Energy bounds for the spin-½ transverse-field Ising chain with bonds from the substitution A → AB, B → BABA

An infinite chain has spins Sₙ of length ½ (ħ = 1). A bond of type A adds −0.25 SˣₙSˣₙ₊₁ to H, and one of type B adds −SˣₙSˣₙ₊₁. Each site adds −0.25 Sᶻₙ. The letters are those of the infinite word that A → AB, B → BABA generates. Bound the ground-state energy per site, e.

Bounds are rounded outwards (lower ones down, upper ones up). Gaps come from the printed bounds.

The word begins ABBABABABAABBABAABBABAAB. The letter counts transform by [[1, 2], [1, 2]], with leading eigenvalue 3, so A and B have frequencies 1/2 and 1/2. Counting longer words in the substituted ones gives theirs likewise. Share each term equally among the windows of three spins that hold it. H is the sum of the windows' operators, so e is at least the mean of their lowest levels.

bonds | frequency | operator | lowest level
AA | 1/8 | −0.125 Sˣ₁Sˣ₂ − 0.125 Sˣ₂Sˣ₃ − (1/12) Sᶻ₁ − (1/12) Sᶻ₂ − (1/12) Sᶻ₃ | −0.1367
AB | 3/8 | −0.125 Sˣ₁Sˣ₂ − 0.5 Sˣ₂Sˣ₃ − (1/12) Sᶻ₁ − (1/12) Sᶻ₂ − (1/12) Sᶻ₃ | −0.1998
BA | 3/8 | −0.5 Sˣ₁Sˣ₂ − 0.125 Sˣ₂Sˣ₃ − (1/12) Sᶻ₁ − (1/12) Sᶻ₂ − (1/12) Sᶻ₃ | −0.1998
BB | 1/8 | −0.5 Sˣ₁Sˣ₂ − 0.5 Sˣ₂Sˣ₃ − (1/12) Sᶻ₁ − (1/12) Sᶻ₂ − (1/12) Sᶻ₃ | −0.2715

So e ≥ −0.2009.

On four spins equal shares give −0.1972. Shares may depend on the word, if they still add up along the chain. These optimized and rounded ones do better:

bonds | frequency | operator | lowest level
AAB | 1/8 | −0.06 Sˣ₁Sˣ₂ − 0.12 Sˣ₂Sˣ₃ − 0.2 Sˣ₃Sˣ₄ − 0.12 Sᶻ₂ − 0.06 Sᶻ₃ − 0.03 Sᶻ₄ | −0.1367
ABA | 1/4 | −0.06 Sˣ₁Sˣ₂ − 0.6 Sˣ₂Sˣ₃ − 0.07 Sˣ₃Sˣ₄ − 0.16 Sᶻ₂ − 0.14 Sᶻ₃ − 0.01 Sᶻ₄ | −0.2260
ABB | 1/8 | −0.06 Sˣ₁Sˣ₂ − 0.46 Sˣ₂Sˣ₃ − 0.34 Sˣ₃Sˣ₄ − 0.12 Sᶻ₂ − 0.1 Sᶻ₃ − 0.07 Sᶻ₄ | −0.2446
BAA | 1/8 | −0.2 Sˣ₁Sˣ₂ − 0.12 Sˣ₂Sˣ₃ − 0.07 Sˣ₃Sˣ₄ − 0.02 Sᶻ₁ − 0.08 Sᶻ₂ − 0.12 Sᶻ₃ − 0.01 Sᶻ₄ | −0.1448
BAB | 1/4 | −0.2 Sˣ₁Sˣ₂ − 0.12 Sˣ₂Sˣ₃ − 0.2 Sˣ₃Sˣ₄ − 0.02 Sᶻ₁ − 0.08 Sᶻ₂ − 0.06 Sᶻ₃ − 0.03 Sᶻ₄ | −0.1516
BBA | 1/8 | −0.34 Sˣ₁Sˣ₂ − 0.46 Sˣ₂Sˣ₃ − 0.07 Sˣ₃Sˣ₄ − 0.06 Sᶻ₁ − 0.1 Sᶻ₂ − 0.1 Sᶻ₃ − 0.01 Sᶻ₄ | −0.2423

So e ≥ −0.1905.

From above, cut the chain into blocks in symmetrized ground states, so that cut bonds average to zero. For example, open blocks have ground energies −0.258 for A, −0.354 for B, −0.622 for AAB, −0.623 for ABA, −0.737 for ABB and −0.721 for BAB. Optimized cuts give e ≤ −0.164 for blocks of up to 2 spins, −0.1810 for 4, −0.1838 for 6, −0.1843 for 8, −0.1847 for 10, −0.1851 for 12 and −0.1853 for 14. With up to six, the main blocks are ABBAB (42% of the spins), ABABB (25%) and BABAB (25%). After 6 substitutions A and B become blocks of 486 and 972 spins that tile the chain with the frequencies of A and B. On them, matrix-product states of bond dimension 16 have energies of at most −90.67 and −181.25, so the mean energy over the mean length gives e ≤ −0.1865.

In the optimized lower bounds below, each window may pass to the next any operator on their common spins, which can beat the shares printed above. A gap is the distance to −0.1865, as a fraction of |e| ≈ 0.1865.

spins | words | equal shares | gap | optimized | gap | time
3 | 4 | −0.2009 | 7.7% | −0.1936 | 3.8% | 0.1 s
4 | 6 | −0.1972 | 5.7% | −0.1901 | 1.9% | 0.2 s
5 | 9 | −0.1951 | 4.6% | −0.1885 | 1.1% | 0.6 s
6 | 12 | −0.1937 | 3.9% | −0.1880 | 0.80% | 4 s

Hence −0.1880 ≤ e ≤ −0.1865. The lower bound comes from the optimized windows of six spins in this table, by a separate certificate that is not printed.